The order of the levels of a one-electron model of Ti⁸⁺

In the continuum in three dimensions, H = −½∇² + V(r) in atomic units, with V(r) = −(9 + 13/(1 + 3.4(e^(1.4r) − 1)))/r. The parameters are round model values. A level's label starts with its number of radial nodes plus ℓ + 1. In what order do the bound levels come, as 14 spin-½ particles fill them, and how short a proof does each step have?

Bounds are rounded outwards (lower ones down, upper ones up), and each staircase's heights away from the curve that it bounds, sometimes with an extra margin. Gaps between levels come from the printed numbers.

At a fixed energy ε, w = √r times the radial function obeys w″ = Qw in the variable ln r, with Q = (ℓ + ½)² + 2r²(V − ε). By Sturm's theorem its zeros count the sector's levels below ε, and raising Q can only remove zeros. So a staircase above Q can prove that one level is below ε, and a staircase below Q that the next is above. The table lists consecutive levels from a validated integration, with the running number of states. It then gives the gap to the next level, between the middles of their intervals and relative to the lower one's binding energy, a separating ε, and the fewest steps found for the two staircases, with at most 60 each and round radii.

level | E between | states | gap | ε | steps
1s | −193.0 and −192.9 | 2 | 84% | −79 | 5 + 4
2s | −30.74 and −30.73 | 4 | 8.3% | – | none found
2p | −28.18 and −28.17 | 10 | 67% | −19 | 7 + 6
3s | −9.312 and −9.311 | 12 | 9.0% | – | none found
3p | −8.472 and −8.471 | 18 | 16% | −7.8 | 34 + 11
3d | −7.147 and −7.146 | 28 | 42% | −6 | 9 + 11
4s | −4.155 and −4.154 | 30 | 7.6% | – | none found
4p | −3.840 and −3.839 | 36 | 13% | −3.5 | 33 + 38
4d | −3.360 and −3.359 | 46 | – | – | –
In this model the 14 particles leave four places free in 3p.

Three of these pairs of staircases are written out below. On a step of height ±k², let a be k times its length in ln r. Then y = w′/w becomes k(y + k tanh a)/(k + y tanh a) for +k², and k(y − k tan a)/(k + y tan a) for −k². A finite first step starts w at y = k, and the last step adds a zero if it's entered with y < −k. A wall is an infinitely high step, which starts w at zero or ends the count. Each row gives the radius where a step ends, its height (proved in interval arithmetic), a, the new y and the zeros so far. The proof itself uses unrounded a and y.

For 1s < −79, Q = 0.25 − 18r + 158r² − 130r/(17e^(1.4r) − 12), and a staircase above Q must give at least one zero:
r | height | a | y | zeros
0.0165 | 0.26 | – | 0.5099 | 0
0.039 | −0.4 | 0.5440 | 0.08557 | 0
0.15 | −1.06 | 1.387 | −3.767 | 0
0.31 | 7.03 | 1.925 | 3.392 | 1
∞ | wall | – | – | 1

For 2s > −79, Q = 0.25 − 18r + 158r² − 130r/(17e^(1.4r) − 12), and a staircase below Q must give at most one zero:
r | height | a | y | zeros
0.0048 | 0.04 | – | 0.2000 | 0
0.019 | −0.49 | 0.9631 | −0.5716 | 0
0.235 | −1.7 | 3.279 | −0.8011 | 1
∞ | 2.11 | – | k ≈ 1.453 | 1

For 2p < −19, Q = 2.25 − 18r + 38r² − 130r/(17e^(1.4r) − 12), and a staircase above Q must give at least one zero:
r | height | a | y | zeros
0.063 | 2.26 | – | 1.503 | 0
0.115 | 0.02 | 0.08511 | 0.7965 | 0
0.17 | −1.19 | 0.4264 | 0.2260 | 0
0.38 | −2.01 | 1.140 | −2.124 | 0
0.52 | 0.26 | 0.1599 | −6.023 | 0
0.9 | 14.39 | 2.081 | 4.352 | 1
∞ | wall | – | – | 1

For 3s > −19, Q = 0.25 − 18r + 38r² − 130r/(17e^(1.4r) − 12), and a staircase below Q must give at most two zeros:
r | height | a | y | zeros
0.0039 | 0.08 | – | 0.2828 | 0
0.0115 | −0.24 | 0.5298 | −0.003019 | 0
0.024 | −0.72 | 0.6243 | −0.6159 | 0
0.044 | −1.41 | 0.7197 | −3.038 | 0
0.65 | −4.59 | 5.769 | −1.015 | 2
∞ | 1.8 | – | k ≈ 1.342 | 2

For 3d < −6, Q = 6.25 − 18r + 12r² − 130r/(17e^(1.4r) − 12), and a staircase above Q must give at least one zero:
r | height | a | y | zeros
0.17 | 6.26 | – | 2.502 | 0
0.28 | 1.23 | 0.5534 | 1.433 | 0
0.38 | −0.61 | 0.2385 | 0.8598 | 0
0.5 | −1.77 | 0.3651 | 0.2816 | 0
0.9 | −2.67 | 0.9605 | −1.648 | 0
1.1 | −1.15 | 0.2152 | −2.835 | 0
1.4 | 2.9 | 0.4107 | −6.169 | 0
2.25 | 25.74 | 2.407 | 5.995 | 1
∞ | wall | – | – | 1

For 4s > −6, Q = 0.25 − 18r + 12r² − 130r/(17e^(1.4r) − 12), and a staircase below Q must give at most three zeros:
r | height | a | y | zeros
0.0034 | 0.1 | – | 0.3162 | 0
0.0091 | −0.14 | 0.3684 | 0.1295 | 0
0.0165 | −0.45 | 0.3992 | −0.1419 | 0
0.0275 | −0.87 | 0.4765 | −0.6764 | 0
0.046 | −1.53 | 0.6363 | −2.669 | 0
0.14 | −4.14 | 2.265 | −0.08630 | 1
0.21 | −5.53 | 0.9535 | −3.584 | 1
1.2 | −9.21 | 5.290 | 0.3825 | 3
1.5 | −6.04 | 0.5484 | −1.022 | 3
1.9 | −1.29 | 0.2685 | −1.773 | 3
∞ | 8.3 | – | k ≈ 2.881 | 3